Cutting a C₁₄H₁₄ hydrocarbon with one hexagon into fragments: lower bounds in the Hubbard model

The molecule is C₁₄H₁₄, with the SMILES C=CC(C=C)=C1C(=C)C=CC(=C)C1=C. Its 14 carbons, numbered in that order, have one π orbital each, and the 14 bonds are 1–2–3–4–5, 6–7–8, 9–10–11–12, 13–14, 3–6, 6–13, 7–9 and 11–13. The Hamiltonian is H = −t Σ hᵢⱼ + U Σ nᵢ↑nᵢ↓, where hᵢⱼ = Σσ (c†ᵢσ cⱼσ + h.c.) hops along a bond. Here t = 1 and U = 3, so energies are in units of t.

We bound E₀, the lowest energy of this finite lattice model with 14 π electrons, using interacting pieces of at most six atoms.

Bounds are rounded outwards (lower ones down, upper ones up), unless marked “about”. Gaps and percentages come from the printed numbers.

From above, the best determinant found, which breaks spin symmetry with |n↑ − n↓| up to 0.81, gives −8.105 and a matrix-product state of bond dimension 200 gives E₀ ≤ −9.470, with a hopping energy of −14.8. For a lower bound, put xᵢ = nᵢ − 1 and qᵢ = xᵢ²/2. Since Σxᵢ = 0, the on-site terms equal 3Σqᵢ. If H is cut into pieces, E₀ is at least the sum of their lowest eigenvalues, each taken over all electron numbers N and spins S (Anderson's bound).

Start with the stars (an atom and its neighbours). A piece that lies inside a larger one is dropped. Each term is shared equally among those of the nine pieces that contain it. Like pieces share a row.

piece | how many | N, S | energy ≥
−h₁₂ − (1/2)h₂₃ + 3q₁ + (3/2)q₂ + (3/4)q₃ | 2 | 3, 1/2 | −1.3509
−(1/2)(h₂₃ + h₃₄ + h₃₆) + (3/2)(q₂ + q₄) + (3/4)(q₃ + q₆) | 1 | 4, 1 | −1.1621
−(1/2)(h₃₆ + h₆₇ + h₆,₁₃) + (3/4)(q₃ + q₆) + q₇ + q₁₃ | 1 | 4, 1 | −1.2426
−(1/2)(h₆₇ + h₇₉) − h₇₈ + (3/4)q₆ + q₇ + q₉ + 3q₈ | 2 | 4, 1 | −1.6183
−(1/2)(h₇₉ + h₉,₁₀) + q₇ + q₉ + q₁₀ | 2 | 3, 1/2 | −0.9101
−(1/2)(h₁₀,₁₁ + h₁₁,₁₃) − h₁₁,₁₂ + q₁₀ + q₁₁ + q₁₃ + 3q₁₂ | 1 | 4, 1 | −1.6035

So E₀ ≥ −2×1.3509 − 1.1621 − 1.2426 − 2×1.6183 − 2×0.9101 − 1.6035 = −11.7668. The pieces' ground states disagree: ⟨h₇₉⟩ is 0.79 in {6, 7, 8, 9} but 1.30 in {7, 9, 10} (the symmetry-averaged trial state has 0.79), and ⟨q₆⟩ is 0.063 in {6, 7, 8, 9} but 0.199 in {3, 6, 7, 13} (the trial state has 0.152). Moving a little of a term to the piece where it contributes the higher energy raises the sum.

The next table tunes the shares, then adds a free-electron piece that spans the whole graph (its minimum is −Σ|one-electron levels|), and then lets overlapping pieces trade terms Sᵢ·Sⱼ, xᵢxⱼ and longer hops that cancel in the sum. A linking piece is a bond that those rings miss, with its neighbours if that makes at most six.

pieces | how many | atoms in each | equal | tuned | free piece | trades | gap/hopping energy | seconds
bonds | 14 | 2 | −19.57 | −19.41 | −14.17 | −14.17 | 32% | 2.2
stars | 9 | 3–4 | −11.77 | −10.45 | −10.45 | −10.42 | 6.4% | 2.6
connected triples | 19 | 3 | −13.50 | −12.25 | −11.75 | −11.68 | 15% | 5.4
hexagons with linking pieces | 7 | 4–6 | −12.04 | −10.27 | −10.27 | −10.15 | 4.6% | 15
connected sets of four | 30 | 4 | −13.59 | −10.41 | −10.41 | −10.27 | 5.4% | 21
bonds with all their neighbours | 9 | 4–6 | −11.87 | −10.12 | −10.12 | −9.98 | 3.4% | 31

For the bonds with all their neighbours, the three steps remove 73%, 0% and 6% of the equal shares' gap. Without the free piece, the tuned bonds do worse than simply dropping U, which gives about −17.27.

Here is a whole certificate on the bonds with all their neighbours, with the shares from the column “tuned” rounded. Three pieces are left with no terms. Copies are images under the symmetry (1↔5, 2↔4). A piece's slack is its mean in the symmetry-averaged trial state less its bound.

piece | copies | N, S | energy ≥ | slack
−h₁₂ − 0.8h₂₃ − 0.2h₃₄ − 0.25h₃₆ + 3(q₁ + q₂) + 1.5q₃ + 0.05q₆ | 2 | 5, 1/2 | −1.691 | 0.094
−0.1(h₃₆ + h₇₉) − 0.2h₆₇ − 0.05h₆,₁₃ − 0.15h₇₈ + 0.5(q₆ + q₇ + q₈) | 1 | tie, 5 to 7 electrons | −0.434 | 0.053
−0.4h₃₆ − 0.35h₆₇ − 0.95h₆,₁₃ − 0.5h₁₁,₁₃ − h₁₃,₁₄ + 2.55q₆ − 0.1q₁₁ + 3.15q₁₃ + 3q₁₄ | 1 | tie, 5 to 7 electrons | −2.199 | 0.190
−0.45h₆₇ − 0.85h₇₈ − 0.9h₇₉ − 0.5h₉,₁₀ − 0.15q₆ + 2.5(q₇ + q₈) + 2.7q₉ + 0.35q₁₀ | 1 | 4, 0 or 6, 0 | −1.969 | 0.122
−0.5(h₉,₁₀ + h₁₁,₁₃) − (h₁₀,₁₁ + h₁₁,₁₂) + 0.3q₉ + 2.65q₁₀ + 3.1q₁₁ + 3q₁₂ − 0.15q₁₃ | 1 | 4, 0 or 6, 0 | −2.161 | 0.120

So E₀ ≥ −2×1.691 − 0.434 − 2.199 − 1.969 − 2.161 = −10.145. The slacks of all copies add up to 0.673, which is this certificate's gap up to rounding, and 28% of that lies in the piece on {3, 6, 7, 11, 13, 14}. The best entry in the table of all the cuts gives −9.98 ≤ E₀ ≤ −9.470.